A correlation in the three-state Potts antiferromagnet on the Cairo pentagonal lattice

The infinite Cairo pentagonal lattice has sites A to F in each cell (x,y). The bonds are A–B, A–C, A–E(0,−1), B–C(1,0), B–D, B–F(0,−1), C–E, D–E, D–F, E–F(−1,0) and their translates, where a bare letter means cell 0. Each site has one of the colours a, b, c, and δᵢⱼ is 1 for equal colours and 0 otherwise. The Boltzmann weight has a factor (1/2)^δᵢⱼ for each bond. Bound ⟨δᵢⱼ⟩ on sites E and F(−1,0), averaged over the lattice's symmetries, in any periodic Gibbs state.

Bounds are rounded outwards (lower ones down, upper ones up), and the gaps between them come from the printed numbers.

Averaging over lattice symmetries and permuting the colours keeps a state Gibbs. In a Gibbs state any finite set of free sites has Boltzmann probabilities given its boundary (the Dobrushin–Lanford–Ruelle equations), but the boundary's distribution is unknown. So any quantity's average lies between its least and greatest conditional mean, and terms that average to zero by symmetry may be added to it first. The tables give these conditional means, with one boundary state for each distinct row of means, and in each ⟨X⟩ is the wanted average.

Let site 0 = B be free, with the boundary 1 = A, 2 = C(1,0), 3 = D, 4 = F(0,−1). Take X = (δ₀₁ + δ₀₂ + δ₀₃ + δ₀₄)/4.
boundary | odds a:b:c | X
aaaa | 1:16:16 | 1/33
aaab | 1:4:8 | 7/52
aabb | 1:1:4 | 1/6
aabc | 1:2:2 | 3/10
X is least at aaaa, so ⟨X⟩ ≥ 1/33. X is greatest at aabc, so ⟨X⟩ ≤ 3/10.

Let site 0 = A be free, with the boundary 1 = B, 2 = C, 3 = E(0,−1). Take X = (δ₀₁ + δ₀₃)/2.
boundary | odds a:b:c | X
aaa | 1:8:8 | 1/17
aab | 1:2:4 | 3/14
aba | 1:2:4 | 1/7
abc | 1:1:1 | 1/3
X is least at aaa, so ⟨X⟩ ≥ 1/17. X is greatest at abc, so ⟨X⟩ ≤ 1/3.

Let sites 0 = A and 1 = B be free, with the boundary 2 = C, 3 = E(0,−1), 4 = C(1,0), 5 = D, 6 = F(0,−1). Take X = δ₀₁, Y = (δ₀₃ + δ₁₄ + δ₁₅ + δ₁₆)/4, V = δ₁₂ and W = δ₃₆. By symmetry ⟨X⟩ = ⟨Y⟩ and ⟨V⟩ = ⟨W⟩.
boundary | odds aa:ab:ac:ba:bb:bc:ca:cb:cc | X | Y | V | W | X − (1/16)(X − Y) + (1/42)(V − W) | X − (1/3)(X − Y)
aaaaa | 1:16:16:8:32:64:8:64:32 | 65/241 | 21/241 | 17/241 | 1 | 0.236 | 0.209
aaaab | 1:4:8:8:8:32:8:16:16 | 25/101 | 75/404 | 17/101 | 0 | 0.248 | 0.227
aaaba | 1:4:8:8:8:32:8:16:16 | 25/101 | 75/404 | 17/101 | 1 | 0.224 | 0.227
aaabb | 1:1:4:8:2:16:8:4:8 | 11/52 | 37/208 | 17/52 | 0 | 0.217 | 0.200
aaabc | 1:2:2:8:4:8:8:8:4 | 1/5 | 5/18 | 17/45 | 0 | 0.214 | 0.226
aabba | 1:1:4:8:2:16:8:4:8 | 11/52 | 37/208 | 17/52 | 1 | 0.193 | 0.200
aabbb | 4:1:8:32:2:32:32:4:16 | 22/131 | 17/262 | 68/131 | 0 | 0.174 | 0.134
aabbc | 2:1:2:16:2:8:16:4:4 | 8/55 | 3/20 | 34/55 | 0 | 0.160 | 0.147
aabca | 1:2:2:8:4:8:8:8:4 | 1/5 | 5/18 | 17/45 | 1 | 0.190 | 0.226
abaaa | 1:16:16:2:8:16:4:32:16 | 25/111 | 47/444 | 7/111 | 0 | 0.219 | 0.185
abaab | 1:4:8:2:2:8:4:8:8 | 11/45 | 2/9 | 7/45 | 1 | 0.223 | 0.237
abaac | 1:8:4:2:4:4:4:16:4 | 9/47 | 9/47 | 7/47 | 0 | 0.195 | 0.191
ababa | 1:4:8:2:2:8:4:8:8 | 11/45 | 2/9 | 7/45 | 0 | 0.247 | 0.237
ababb | 2:2:8:4:1:8:8:4:8 | 11/45 | 41/180 | 14/45 | 1 | 0.227 | 43/180
ababc | 1:2:2:2:1:2:4:4:2 | 1/5 | 5/16 | 7/20 | 0 | 0.215 | 0.238
abacb | 1:2:2:2:1:2:4:4:2 | 1/5 | 5/16 | 7/20 | 1 | 0.192 | 0.238
abacc | 1:4:1:2:2:1:4:8:1 | 1/6 | 3/16 | 7/24 | 0 | 0.175 | 0.174
abbba | 2:2:8:4:1:8:8:4:8 | 11/45 | 41/180 | 14/45 | 0 | 0.251 | 43/180
abbbb | 8:2:16:16:1:16:32:4:16 | 25/111 | 9/74 | 56/111 | 1 | 0.207 | 0.191
abbbc | 4:2:4:8:1:4:16:4:4 | 9/47 | 39/188 | 28/47 | 0 | 0.207 | 0.197
abbcb | 4:2:4:8:1:4:16:4:4 | 9/47 | 39/188 | 28/47 | 1 | 0.183 | 0.197
abbcc | 2:2:1:4:1:1:8:4:1 | 1/6 | 19/96 | 7/12 | 0 | 0.183 | 0.177
abccb | 2:2:1:4:1:1:8:4:1 | 1/6 | 19/96 | 7/12 | 1 | 0.158699 | 0.177
abccc | 4:8:1:8:4:1:16:16:1 | 9/59 | 11/118 | 28/59 | 0 | 0.160 | 0.133
X − (1/16)(X − Y) + (1/42)(V − W) is least at abccb, so ⟨X⟩ ≥ 0.1586. X − (1/3)(X − Y) is greatest at ababb and abbba, so ⟨X⟩ ≤ 43/180.

Using every such identity gives a linear program for the boundary states' probabilities. Each row below adds one set of free sites, which replaces any that it contains. Gaps are relative to |⟨δᵢⱼ⟩ − 1/3|, the distance from random states, which is 0.132 at the last row's midpoint.
region added | unknowns | ⟨δᵢⱼ⟩ ≥ | ⟨δᵢⱼ⟩ ≤ | gap | time
each single site | 10 | 0.058 | 0.300 | 183% | 0.01 s
A, C | 14 | 0.131 | 0.270 | 105% | <0.01 s
A, B | 49 | 0.183 | 0.235 | 39% | 0.02 s
A, B, C(1,0) | 78 | 0.188 | 0.223 | 27% | 0.02 s
A, B, D | 200 | 0.194 | 0.209 | 11% | 0.1 s
F(−1,−1), B(−1,0), A, C | 192 | 0.196 | 0.207 | 8.3% | 0.2 s
F(−1,−1), E(0,−1), B(−1,0), A, C | 266 | 0.1975 | 0.2052 | 5.8% | 0.6 s
D(0,−1), F(0,−1), A, B, A(1,0), C(1,0) | 561 | 0.1988 | 0.2034 | 3.5% | 7 s

In row 6, the range is [0.169, 0.242] from one region and its own symmetries alone, the same with identities between single sites and [0.194, 0.209] with those between pairs. With the weight (1/2)^(δᵢⱼ) changed to w^(δᵢⱼ), row 6 gives [0.085, 0.119] at w = 1/5, [0.138, 0.160] at w = 1/3, [0.248, 0.252] at w = 2/3 and [0.285, 0.287] at w = 4/5.